Ground-state conditions on ⟨Z⟩ for the spin-1/2 XYZ model in a field on the Shastry–Sutherland lattice, J = (1, 0.4), η = 0.8, Δ = 0.2, h = 1.2

Spins 1/2 with Pauli matrices X, Y, Z sit on the infinite Shastry–Sutherland lattice (a square lattice with orthogonal diagonal dimers, equivalent to the tiling 3².4.3.4). Its 2D cell has four sites (A1 to A4), and A2(−1,0) is A2 shifted by (−1,0) cells. Each cell's ten bonds form two symmetry classes:
class 1, J₁ = 1: A1–A2, A1–A2(−1,0), A1–A3, A1–A3(0,1), A2–A4, A2–A4(0,1), A3–A4, A3–A4(−1,0) (making a connected net)
class 2, J₂ = 0.4: A1–A4(−1,1), A2–A3 (making dimers)
H = Σ J (XᵢXⱼ + η YᵢYⱼ + Δ ZᵢZⱼ) − h Σ Zᵢ counts each bond once, with η = 0.8, Δ = 0.2 and h = 1.2. Bound m, the mean of ⟨Z⟩ over the sites, from both sides, for every periodic state that has the least energy per site, e.

Bounds and ranges are rounded outwards (lower ends down, upper ends up), and a tiny safety margin can shift even round values. Widths and percentages come from the printed numbers.

Let x₁, x₂ be the means of ⟨XX⟩ over each class, y₁, y₂ those of ⟨YY⟩ over each class, z₁, z₂ those of ⟨ZZ⟩ over each class and m that of ⟨Z⟩ over the sites. Then e = 2x₁ + 0.2 x₂ + 1.6 y₁ + 0.16 y₂ + 0.4 z₁ + 0.04 z₂ − 1.2 m. A ground state is stationary, ⟨[H, O]⟩ = 0 for any local O. It is also stable, ⟨P†[H, P]⟩ ≥ 0, as no local operator P can lower its energy (Bratteli–Kishimoto–Robinson). Both conditions are linear in the state, so they survive averaging over symmetries.

Call A1 site 0 and its neighbours A2, A3, A2(−1,0), A3(0,1), A4(−1,1) sites 1 to 5. Then
  [H, X₀]/2i = −1.2 Y₀ + 0.2 Y₀Z₁ + 0.2 Y₀Z₂ + 0.2 Y₀Z₃ + 0.2 Y₀Z₄ + 0.08 Y₀Z₅ − 0.8 Z₀Y₁ − 0.8 Z₀Y₂ − 0.8 Z₀Y₃ − 0.8 Z₀Y₄ − 0.32 Z₀Y₅
  [H, Y₀]/2i = 1.2 X₀ − 0.2 X₀Z₁ − 0.2 X₀Z₂ − 0.2 X₀Z₃ − 0.2 X₀Z₄ − 0.08 X₀Z₅ + Z₀X₁ + Z₀X₂ + Z₀X₃ + Z₀X₄ + 0.4 Z₀X₅
For P = aX₀ + ibY₀, stability reads a²(1.2 m − 0.8 z₁ − 0.08 z₂ − 3.2 y₁ − 0.32 y₂) + 2ab(−1.2 + 0.88 m) + b²(1.2 m − 0.8 z₁ − 0.08 z₂ − 4x₁ − 0.4 x₂) ≥ 0 for all real a and b. In particular a = ±b gives 4.16 m − 1.6 z₁ − 0.16 z₂ − 3.2 y₁ − 0.32 y₂ − 4x₁ − 0.4 x₂ − 2.4 ≥ 0 and 0.64 m − 1.6 z₁ − 0.16 z₂ − 3.2 y₁ − 0.32 y₂ − 4x₁ − 0.4 x₂ + 2.4 ≥ 0.

Any state bounds e from above. These repeat a unit along the given cell vectors, perhaps with commuting or disjoint gates on top, so that interval arithmetic can evaluate them on the infinite lattice.
optimized unit | repeated by | e ≤
four unentangled spins | (1,0) (0,1) | −1.9607
four spins with 10 commuting gates exp(−iθSᶻSᶻ), one a bond, in local axes | (1,0) (0,1) | −2.1055
one 16-site cluster | (2,0) (0,2) | −2.0815
one 16-site cluster joined by three 4-site gates | (2,0) (1,−2) | −2.1205

The matrix ⟨P†Q⟩ over any list of operators is positive semidefinite in every state. A ground state averaged over symmetries keeps its energy, so entries can be equated under translations and 8 point operations, and many vanish or coincide by spin symmetries and time reversal. Optimizing over the remaining entries, or moments, is a semidefinite program, whose dual certificate is verified in interval arithmetic. The list is centred on A1, with 1 included, and reach is the sum of an operator's sites' distances from the centre, in bonds. This positivity uses X, Y, Z to reach 2 (51); H's own bond strings to reach 2 (24); other Pauli strings on bonds to reach 2 (48); products of spins two steps apart to reach 2 (162). Stability uses X, Y, Z to reach 1 (18); bond strings to reach 1 (45). The equations come from those short products O of two listed operators whose commutator needs no new moment. Each row minimizes and maximizes m, and also e where no trial energy is assumed.
row | constraints | moments | equations | m | width, of the possible 2 | e | seconds for m
1 | positivity, and e at most the unentangled state's | 1308 | 0 | −0.059 to 0.496 | 28% | ≥ −2.1651 | 4
2 | positivity, and e at most the best trial state's | 1308 | 0 | 0.082 to 0.341 | 13% | ≥ −2.1651 | 4
3 | positivity and stationarity, with no trial state | 1308 | 33 | −0.994 to 0.993 | 99% | −2.1640 to 2.4649 | 4
4 | row 3, and stability for P on one site | 1308 | 33 | −0.283 to 0.993 | 64% | −2.1640 to −0.7599 | 4
5 | row 3, and stability for sums of one-site operators | 1308 | 33 | −0.161 to 0.704 | 43% | −2.1640 to −0.7615 | 4
6 | row 5, with bond strings in those sums | 1308 | 33 | −0.091 to 0.617 | 35% | −2.1633 to −0.9352 | 3
7 | row 6 without stationarity | 1308 | 0 | −0.094 to 0.618 | 36% | −2.1638 to −0.9333 | 4
8 | row 6, and e at most the best trial state's | 1308 | 33 | 0.111 to 0.311 | 10% | ≥ −2.1633 | 5
9 | row 8 with longer lists | 2781 | 35 | 0.144 to 0.290 | 7.3% | ≥ −2.1474 | 32

Row 9 takes H's own bond strings to reach 3 (66); three-spin products to reach 2 (270) for positivity. The trial energy alone (row 2) leaves a window of 0.259, stability and stationarity alone (row 6) leave 0.708, and together (row 8) they leave 0.2. With no wavefunction at all, the conditions prove e ≤ −0.9352, which is weaker than even the unentangled state.

The rows' certificates aren't printed. Row 9 gives the best lower bound on e, and a trial state the best upper one. So −2.1474 ≤ e ≤ −2.1205, which is 0.1598 to 0.1867 below the unentangled state's −1.9607. Diagonalizing 16 sites with periods (2,0) (0,2) gives an uncertified −2.1335.
The result is 0.144 ≤ m ≤ 0.290, from row 9. The unentangled state has 0.268, and the best trial state has 0.222. Row 8 also bounds other symmetry-averaged means:
mean | proved range
x₁ | −0.871 to −0.589
x₂ | 0.445 to 0.859
y₁ | −0.481 to −0.155
XX on A1–A4(−1,0) (2 steps apart) | 0.473 to 0.871
XX on A1–A4 (2 steps apart) | 0.462 to 0.877
XX on A1–A2(0,−1) (3 steps apart) | −0.893 to −0.404

At other fields, row 6 needs no trial state to give:
h | m | e | width of e's range, relative to its lower end
0.45 | −0.267 to 0.463 | −2.0580 to −0.5988 | 71%
0.7 | −0.211 to 0.513 | −2.0819 to −0.6759 | 68%
0.95 | −0.153 to 0.564 | −2.1169 to −0.7882 | 63%
1.45 | −0.025 to 0.672 | −2.2216 to −1.1147 | 50%
1.7 | 0.045 to 0.730 | −2.2921 to −1.3262 | 42%
2.2 | 0.197 to 0.849 | −2.4715 to −1.7787 | 28%